Testing the largest local energy for a cosh-type well in four-dimensional hyperbolic space

(a) A particle in four-dimensional hyperbolic space of curvature −1 has H = −∇² + V with V = (1/4) cosh⁴r − 4 sech²r (ħ²/2m = 1), where r is the distance from a fixed point. E₀ is its lowest energy. The ground state has no node, so work among radial states. Here ∇²ψ = ψ″ + 3ψ′ coth r, with weight sinh³r. Put y = sech²r ∈ (0, 1], so that y′ = −2y tanh r, tanh²r = 1 − y and V = 1/(4y²) − 4y. Let φ > 0 have −φ′/φ = W, where W = (3/2 − 3/(2y)) tanh r. Prove or refute the claim E₀ ≤ sup Hφ/φ.
(b) As in (a), with V = (1/4) cosh⁴r − 12 sech²r (which becomes 1/(4y²) − 12y) and W = (1/2 − 1/(2y)) tanh r.

Bounds are rounded outwards (lower ones down, upper ones up). Gaps and percentages come from the rounded numbers as printed.

(a) The local energy is U = Hφ/φ = V + div W − W², where div W = W′ + 3W coth r. Here
  div W = −15/(2y) + 6 + 3y/2 and W² = 9/(4y²) − 27/(4y) + 27/4 − 9y/4
  U = −2/y² − 3/(4y) − 3/4 − y/4
  y²(−15/4 − U) = 2 + 3y/4 − 3y² + y³/4 = (1 − y)[y(11/4 − y/4) + 2] ≥ 0
so sup U ≤ −15/4 = −3.75. That would bound E₀ if φ were a trial state, but it is not normalizable.

The other half of Barta's inequality, E₀ ≥ inf U, holds for any other W too, and needs no decay. With W = a tanh r, U = 1/(4y²) + 3a − a² + (a² + a − 4)y, and inf U is largest near a = 2.89. For W = 3 tanh r,
  div W = 9 + 3y and W² = 9 − 9y
  U = 1/(4y²) + 8y
  y²(U − 9/2) = 1/4 − 9y²/2 + 8y³ = (y − 3/8)²(3/2 + 8y) + 5/128 ≥ 0
so E₀ ≥ 9/2 = 4.5. That exceeds −15/4, so the claim is false.

Upper bound. Take ψ = (1 − 2y/3)χ with χ = sech⁵r, so that ψ′/χ = (14y/3 − 5) tanh r. Averaging over the normalized χ², ⟨yⁿ⁺¹⟩/⟨yⁿ⟩ = (2n + 7)/(2n + 11), so ⟨1/y²⟩ = 21/5, ⟨1/y⟩ = 9/5, ⟨y⟩ = 7/11, ⟨y²⟩ = 63/143 and ⟨y³⟩ = 21/65. Then
  norm = ⟨1 − 4y/3 + 4y²/9⟩ = 1 − 28/33 + 28/143 = 149/429
  kinetic = ⟨25 − 215y/3 + 616y²/9 − 196y³/9⟩ = 25 − 1505/33 + 392/13 − 1372/195 = 1796/715
  potential = ⟨1/(4y²) − 1/(3y) + 1/9 − 4y + 16y²/3 − 16y³/9⟩ = 21/20 − 3/5 + 1/9 − 28/11 + 336/143 − 112/195 = −5381/25740
and E₀ ≤ (1796/715 − 5381/25740)/(149/429) = 11855/1788 < 6.64.

So 4.50 ≤ E₀ ≤ 6.64, a gap of 21% of the zero-point energy (10.1). Numerically (uncertified) E₀ ≈ 6.313. On the same scale the lower bound misses it by 18%, and the upper by 3.2%.

(b) Here
  div W = −5/(2y) + 2 + y/2 and W² = 1/(4y²) − 3/(4y) + 3/4 − y/4
  U = −7/(4y) + 5/4 − 45y/4
  y(−15/2 − U) = 7/4 − 35y/4 + 45y²/4 = (45/4)(y − 7/18)² + 7/144 ≥ 0
so sup U ≤ −15/2 = −7.5. That would bound E₀ if φ were a trial state, but it is not normalizable.

With W = a tanh r, U = 1/(4y²) + 3a − a² + (a² + a − 12)y, and inf U is largest near a = 3.52. For W = 4 tanh r,
  div W = 12 + 4y and W² = 16 − 16y
  U = 1/(4y²) − 4 + 8y
  y²(U − 3/4) = 1/4 − 19y²/4 + 8y³ = (y − 2/5)²(29/20 + 8y) + (1/5)(y − 3/10)² ≥ 0
so E₀ ≥ 3/4 = 0.75. That exceeds −15/2, so the claim is false.

Upper bound. The state ψ = (sech r)^a has ⟨yⁿ⁺¹⟩/⟨yⁿ⟩ = (2a + 2n − 3)/(2a + 2n + 1), and kinetic energy 4a²/(2a + 1). So ⟨H⟩ = 4a²/(2a + 1) + (2a − 1)(2a − 3)/(4(2a − 7)(2a − 5)) − 12(2a − 3)/(2a + 1), which has a minimum near a = 4.63, and a = 5 gives E₀ ≤ 100/11 + 21/20 − 84/11 = 551/220 < 2.51.

So 0.75 ≤ E₀ ≤ 2.51, a gap of 13% of the zero-point energy (13.7). Numerically (uncertified) E₀ ≈ 1.990. On the same scale the lower bound misses it by 9.1%, and the upper by 3.8%.